Quantum Max Cut on a graph with 13 vertices and 23 edges

On 13 qubits, hᵢⱼ = (1 − SWAPᵢⱼ)/2 projects on a singlet. Bound the top eigenvalue λ of Σ hᵢⱼ over the 23 edges 1–2, 1–5, 1–8, 2–3, 2–9, 2–12, 3–4, 3–12, 4–5, 4–6, 5–6, 5–11, 6–7, 6–13, 7–8, 7–10, 8–9, 8–11, 9–10, 10–11, 10–13, 11–12, 12–13.

Bounds are rounded outwards (lower ones down, upper ones up). Percentages come from the printed bounds, and the share of λ that the matching achieves is rounded down.

Any state's score bounds λ from below. A maximum cut, {1,3,4,7,9,11,13} | {2,5,6,8,10,12}, misses 2–12, 3–4, 5–6, and scores 20/2 as a product state. Singlets on the matching 2–12, 3–4, 5–11, 6–13, 7–10, 8–9 leave 1/4 on the other edges, and score 6 + 17/4 = 10.25.

From above, a star of d edges has Σh ≤ (d+1)/2, so the positive parts of 2⟨h⟩ − 1 form a fractional matching. Its dual, yᵢ + yⱼ ≥ 1 with y = 1/2 on every vertex, gives λ ≤ (23 + 6.5)/2 = 14.75.

Squares of Hermitian operators are nonnegative, and expand by h² = h and {hᵢⱼ, hᵢₖ} = (hᵢⱼ + hᵢₖ − hⱼₖ)/2. Images are under (1 13)(2 6)(3 4)(5 12)(7 9)(8 10).
  (2 − (h₁,₂ + h₁,₅ + h₁,₈))² = 4 − 2(h₁,₂ + h₁,₅ + h₁,₈) − 0.5(h₂,₅ + h₂,₈ + h₅,₈), weight 15, 2 images
  (2 − (h₂,₉ + h₈,₉ + h₉,₁₀))² = 4 − 2(h₂,₉ + h₈,₉ + h₉,₁₀) − 0.5(h₂,₈ + h₂,₁₀ + h₈,₁₀), weight 15, 2 images
  (5 − 2(h₅,₁₁ + h₈,₁₁ + h₁₀,₁₁ + h₁₁,₁₂))² = 25 − 10(h₅,₁₁ + h₈,₁₁ + h₁₀,₁₁ + h₁₁,₁₂) − 2(h₅,₈ + h₅,₁₀ + h₅,₁₂ + h₈,₁₀ + h₈,₁₂ + h₁₀,₁₂), weight 3
  (3 − 2(h₂,₃ + h₂,₁₂ + h₃,₁₂))² = 9 − 6(h₂,₃ + h₂,₁₂ + h₃,₁₂), weight 5, 2 images
The weighted sum is ≥ 0, with constant 2×15×4 + 2×15×4 + 3×25 + 2×5×9 = 405. Dropping non-edges, each coefficient of −h should reach 30:
  1–2, 6–13: 15×2 = 30
  1–5, 12–13: 15×2 = 30
  1–8, 10–13: 15×2 = 30
  2–3, 4–6: 5×6 = 30
  2–9, 6–7: 15×2 = 30
  2–12, 5–6: 5×6 = 30
  3–4: 0, short by 30
  3–12, 4–5: 5×6 = 30
  5–11, 11–12: 3×10 = 30
  7–8, 9–10: 15×2 = 30
  7–10, 8–9: 15×2 = 30
  8–11, 10–11: 3×10 = 30
Since h ≤ 1, λ ≤ (405 + 30)/30 = 14.5.

Diagonalization certifies 12.7231 ≤ λ ≤ 12.7232. Measured from the lower end, the stars are 16% off and these squares 14%. At level k of a hierarchy, a semidefinite program finds the best sum of squares of degree-k polynomials in Paulis or swaps:
  Pauli level 1 (42 moments): λ ≤ 18.7109, 47% off
  swap level 1 (1137 moments, 0.6 s): λ ≤ 13.3701, 5.1% off
  Pauli level 2 (1137 moments, 1 s): λ ≤ 13.0440, 2.5% off

Uncertified ⟨h⟩ at swap level 1 (in brackets, the top eigenstate), for one edge of each symmetry class: 0.63 (0.62) on 1–2, 0.68 (0.62) on 1–5, 0.59 (0.60) on 1–8, 0.50 (0.65) on 2–3, 0.68 (0.64) on 2–9, 0.34 (0.09) on 2–12, 0.77 (0.17) on 3–4, 0.50 (0.68) on 3–12, 0.61 (0.58) on 5–11, 0.58 (0.58) on 7–8, 0.63 (0.63) on 7–10, 0.56 (0.58) on 8–11. The relaxation puts 24.307 on the 78 pairs within {1…13}, where a total spin ≥ 1/2 allows (13 − 1)(13 + 3)/8 = 24. That constraint alone gives 13.2616, closing 17% of the gap.

By the printed squares alone, the matching achieves 10.25/14.5 ≥ 70.6% of λ. With an integral matching the star formula would read (23 + 6)/2 = 14.5, and the squares prove that too.